The mixture A₂B in a two-dimensional trap, with Gaussian forces

Two bosons A of mass 3 and one particle B of mass 4 move in ℝ², each with p²/2m + ½mx² (ħ = ω = 1). A pair at distance r has V = 4 exp(−r²/4) for AA and V = −2 exp(−r²/4) for AB. E is the ground-state energy.

Bounds, including those on the pairs' levels, are rounded outwards (lower ones down, upper ones up). The gap and percentages come from the printed numbers.

The total mass is 6 + 4 = 10. Post's identity makes H − 1 a sum of pair terms ½wp² + ½kr² + V, with k = mm′/10 and w = (m + m′)²/(10mm′). Bazley's projection certifies their levels.
pair | number | k | w | √(wk) | first order | level ≥
AA | 1 | 9/10 | 2/5 | 0.6000 | 0.6000 + 3.4286 | 3.5601
AB | 2 | 6/5 | 49/120 | 0.7000 | 0.7000 − 1.7455 | −1.0742
So E ≥ 1 + 3.5601 − 2 × 1.0742 = 2.4117.

The internal kinetic energy of A₂ can be reshared, since any normalized mix of pᵢ − P/N, pⱼ − P′/N′ and two species' relative momentum is conjugate to r, with P and P′ their total momenta. A share s from N bosons of total mass M gives like pairs w = 4s/M, and n unlike pairs √w = Σ√(s(N − 1)²/Mn) + √((M + M′)²/10MM′n). A gives 0.2 (was 3/5) to AA and 0.8 (was 2/5) to AB (0.22 s to optimize).
pair | w, rounded down | √(wk) | first order | level ≥
AA | 0.2 × 2/3 ≥ 0.13333 | 0.3464 | 0.3464 + 3.6489 | 3.4394
AB | [√(0.8 × 1/12) + √(5/24)]² ≥ 0.51070 | 0.7828 | 0.7828 − 1.7196 | −0.9673
Now E ≥ 1 + 3.4394 − 2 × 0.9673 = 2.5048.

From above take exp(−½Σar²), with a = 0.2 for AA and 1.5 for AB. A pair has ⟨r²⟩ = R and ⟨exp(−r²/4)⟩ = (1 + R/4)^(−1), where R is its resistance in a network of conductances a. Modes within A have stiffness 2 × 0.2 + 1 × 1.5 = 1.9. Energies are rounded up.
pair | R | (1/2)a(1/m + 1/m′) | (1/2)kR | ⟨V⟩ | all such pairs
AA | 2/1.9 ≈ 1.0526 | 0.0667 | 0.4737 | 3.1667 | 3.7071
AB | (1/2)/1.9 + 1/3.000 ≈ 0.5965 | 0.4375 | 0.3579 | −1.7404 | −1.8900
With the centre of mass, E ≤ 2.8171.

So 2.5048 ≤ E ≤ 2.8171. The gap 0.3123 is 4.7% of the trial state's Σ|⟨V⟩| = 6.65, and resharing closed 23% of Post's. Gaussians of the unrounded widths overshoot the reshared levels by totals of 0.2643 for AA and 0.0258 for AB, leaving 0.0222 for the trial state's extra kinetic energy and rounding. Attraction wins, as E is below the free 3.

Changing only AB gives:
V for AB | A's share to AB | Post | reshared | upper
2 exp(−r²/4) | 0.58 | 9.355 | 9.365 | 9.529
−exp(−r²/4) | 0.77 | 4.198 | 4.269 | 4.549
−4 exp(−r²/4) | 0.84 | −1.216 | −1.080 | −0.714